Handy–Bessis bounds for the well x⁴ + 5x² + 0.25x

A particle on the whole line has H = ½p² + V, with V = x⁴ + 5x² + 0.25x and ħ = m = 1. Bound the lowest level, E₀.

Bounds, including derived ones, are rounded outwards (lower ones down, upper ones up). Widths come from the printed numbers.

The lowest state has no node, so μₜ = ∫xᵗψ dx are the moments of a positive measure. For a test function h, (H − E)h = R with
  R = −0.5h″ + (x⁴ + 5x² + 0.25x − E)h.
At E = E₀, ∫Rψ dx = 0. Taking h = xᵗ gives
  μₜ₊₄ + 5μₜ₊₂ + 0.25μₜ₊₁ − Eμₜ − 0.5t(t − 1)μₜ₋₂ = 0
With μ₀ = 1, in terms of E, μ₁, μ₂ and μ₃,
  μ₄ = E − 0.25μ₁ − 5μ₂
  μ₅ = Eμ₁ − 0.25μ₂ − 5μ₃
  μ₆ = 1 − 5E + 1.25μ₁ + 25μ₂ + Eμ₂ − 0.25μ₃
  μ₇ = (−4E + 49μ₁ − 80Eμ₁ + 40μ₂ + 400μ₃ + 16Eμ₃)/16

Their Hankel matrix must be positive. For instance,
  μ₂μ₄ − μ₃² = Eμ₂ − 0.25μ₁μ₂ − 5μ₂² − μ₃² ≥ 0
Where that fails, some h has R > 0, which the integral above forbids at E₀. At E = 1,
  h = x⁴ − 2x² + 1.9
  h″ = 12x² − 4
  R = x⁸ + 3x⁶ + 0.25x⁵ − 9.1x⁴ − 0.5x³ + 5.5x² + 0.475x + 0.1
R is positive, with minimum 0.090 at x ≈ −0.0432. As h > 0 too, the local energy E + R/h exceeds E, and E₀ > 1 (Barta).
At E = 2.2,
  h = x⁶ − 4x⁴ + 6.7x² − 3.64
  h″ = 30x⁴ − 48x² + 13.4
  R = x¹⁰ + x⁸ + 0.25x⁷ − 15.5x⁶ − x⁵ + 23.66x⁴ + 1.675x³ − 8.94x² − 0.91x + 1.308
R is positive, with minimum 0.039 at x ≈ 0.495. Here h changes sign at x ≈ ±0.983. Kept only where h < 0, so that hR < 0, the test function is a trial state of energy below E, so E₀ < 2.2.
The table has the best bounds found as more moments are used, each with an exactly checked h. Diagonalization guides the search for E. The interval's width is relative to the first excitation energy, E₁ − E₀ ≈ 3.42.

moments up to | matrix size | E₀ | width | seconds
x⁴ | 3 | ≥ −0.1 | — | 0.02
x⁶ | 4 | ≥ −0.1 | — | 0.02
x⁸ | 5 | ≥ 1.0 | — | 0.02
x¹⁰ | 6 | [1.0, 2.02] | 0.30 | 0.03
x¹² | 7 | [1.55, 2.02] | 0.14 | 0.03
x¹⁴ | 8 | [1.55, 1.675] | 0.037 | 0.04
x¹⁶ | 9 | [1.640, 1.675] | 0.010 | 0.05
x²⁰ | 11 | [1.64650, 1.6481] | 4.7×10⁻⁴ | 0.07
x²⁴ | 13 | [1.646693, 1.646738] | 1.3×10⁻⁵ | 0.1
x²⁸ | 15 | [1.646712, 1.6467219] | 2.9×10⁻⁶ | 0.1
x³² | 17 | [1.64671914, 1.64671970] | 1.6×10⁻⁷ | 0.2

Any positive factor may multiply both the measure and the test function, which changes the recursion. With moments up to x¹⁴, and factors scaled to the diagonalized state's size:

factor | E₀ | width
exp(−0.7x²) | [1.64628, 1.6477] | 4.2×10⁻⁴
exp(−2x²) | [1.646714, 1.64680] | 2.5×10⁻⁵
exp(−4x²) | [−75.2, 1.666] | 22

With the factor exp(−2x²),
  R = −0.5h″ + 4xh′ + (x⁴ − 3x² + 0.25x + 2 − E)h
  μₜ₊₄ − 3μₜ₊₂ + 0.25μₜ₊₁ + [2(2t + 1) − E]μₜ − 0.5t(t − 1)μₜ₋₂ = 0
At E = 1.62,
  h = x² − 0.2x + 2.73
  h′ = 2x − 0.2
  h″ = 2
  R = x⁶ − 0.2x⁵ − 0.27x⁴ + 0.85x³ + 0.14x² − 0.1935x + 0.0374
R is positive, with minimum 0.0099 at x ≈ 0.235. Also h > 0, so E₀ > 1.62.
At E = 1.69,
  h = x⁴ − 4x² + 0.8x − 12
  h′ = 4x³ − 8x + 0.8
  h″ = 12x² − 8
  R = x⁸ − 7x⁶ + 1.05x⁵ + 16.31x⁴ − 3.4x³ − 3.04x² + 0.448x + 0.28
R is positive, with minimum 0.086 at x ≈ −0.282. Here h changes sign at x ≈ −2.50 and 2.40, so E₀ < 1.69.

moments up to | E₀ with this factor | width | seconds
x⁴ | ≥ −0.6 | — | 0.02
x⁶ | [1.626, 2.13] | 0.15 | 0.02
x⁸ | [1.638, 1.675] | 0.011 | 0.03
x¹⁰ | [1.641, 1.64706] | 0.0018 | 0.03
x¹² | [1.64636, 1.64681] | 1.3×10⁻⁴ | 0.04
x¹⁴ | [1.646714, 1.64680] | 2.5×10⁻⁵ | 0.04
x¹⁶ | [1.6467177, 1.6467245] | 2.0×10⁻⁶ | 0.05
x²⁰ | [1.64671955, 1.64671970] | 4.4×10⁻⁸ | 0.07

Perturbation theory about the oscillator 8x², whose lowest state is exp(−2x²), multiplies that state by 1 + h₁ + h₂ + …, with
  h₁ = (−4x + 21x² − 4x⁴)/64
  h₂ = (−228x + 543x² − 472x³ + 1101x⁴ + 96x⁵ − 472x⁶ + 48x⁸)/24576
Its partial sums, of the terms as rounded, compare with the best bounds on E₀ as follows.

order | energy term | sum | (sum − nearer bound)/(E₁ − E₀)
0 and 1 | 1.671875 | 1.67187500 | 0.0074
2 | −181/8192 ≈ −0.02209473 | 1.64978027 | 8.9×10⁻⁴
3 | ≈ −0.00263500 | 1.64714527 | 1.2×10⁻⁴
4 | ≈ −0.00036390 | 1.64678137 | 1.8×10⁻⁵
5 | ≈ −0.00005280 | 1.64672857 | 2.6×10⁻⁶
6 | ≈ −0.00000770 | 1.64672087 | 3.4×10⁻⁷

Let E* be the lowest level for V = x⁴ + 2.5x² + 0.25x. With test functions exp(−2x²) h,
  R = −0.5h″ + 4xh′ + (x⁴ − 5.5x² + 0.25x + 2 − E)h
  μₜ₊₄ − 5.5μₜ₊₂ + 0.25μₜ₊₁ + [2(2t + 1) − E]μₜ − 0.5t(t − 1)μₜ₋₂ = 0
  μ₄ = −2 + E − 0.25μ₁ + 5.5μ₂
  μ₅ = −6μ₁ + Eμ₁ − 0.25μ₂ + 5.5μ₃
  μ₆ = −10 + 5.5E − 1.375μ₁ + 20.25μ₂ + Eμ₂ − 0.25μ₃
At E = 1.223,
  h = x⁴ − 0.3x³ + 3.5x² − 0.41x + 4.55
  h′ = 4x³ − 0.9x² + 7x − 0.41
  h″ = 12x² − 1.8x + 7
  R = x⁸ − 0.3x⁷ − 2x⁶ + 1.49x⁵ + 2.002x⁴ − 0.7031x³ − 0.408x² + 0.07893x + 0.03535
R is positive, with minimum 0.0052 at x ≈ −0.303. Also h > 0, so E* > 1.223.
At E = 1.4,
  h = x⁴ − 6x² + 0.6x − 9
  h′ = 4x³ − 12x + 0.6
  h″ = 12x² − 12
  R = x⁸ − 11.5x⁶ + 0.85x⁵ + 40.6x⁴ − 4.8x³ − 7.95x² + 0.51x + 0.6
R is positive, with minimum 0.18 at x ≈ −0.294. Here h changes sign at x ≈ −2.73 and 2.66, so E* < 1.4.
Moments up to x²⁰ put E* in [1.2341863, 1.23418751], and E* − E₀ in [−0.41253340, −0.41253204].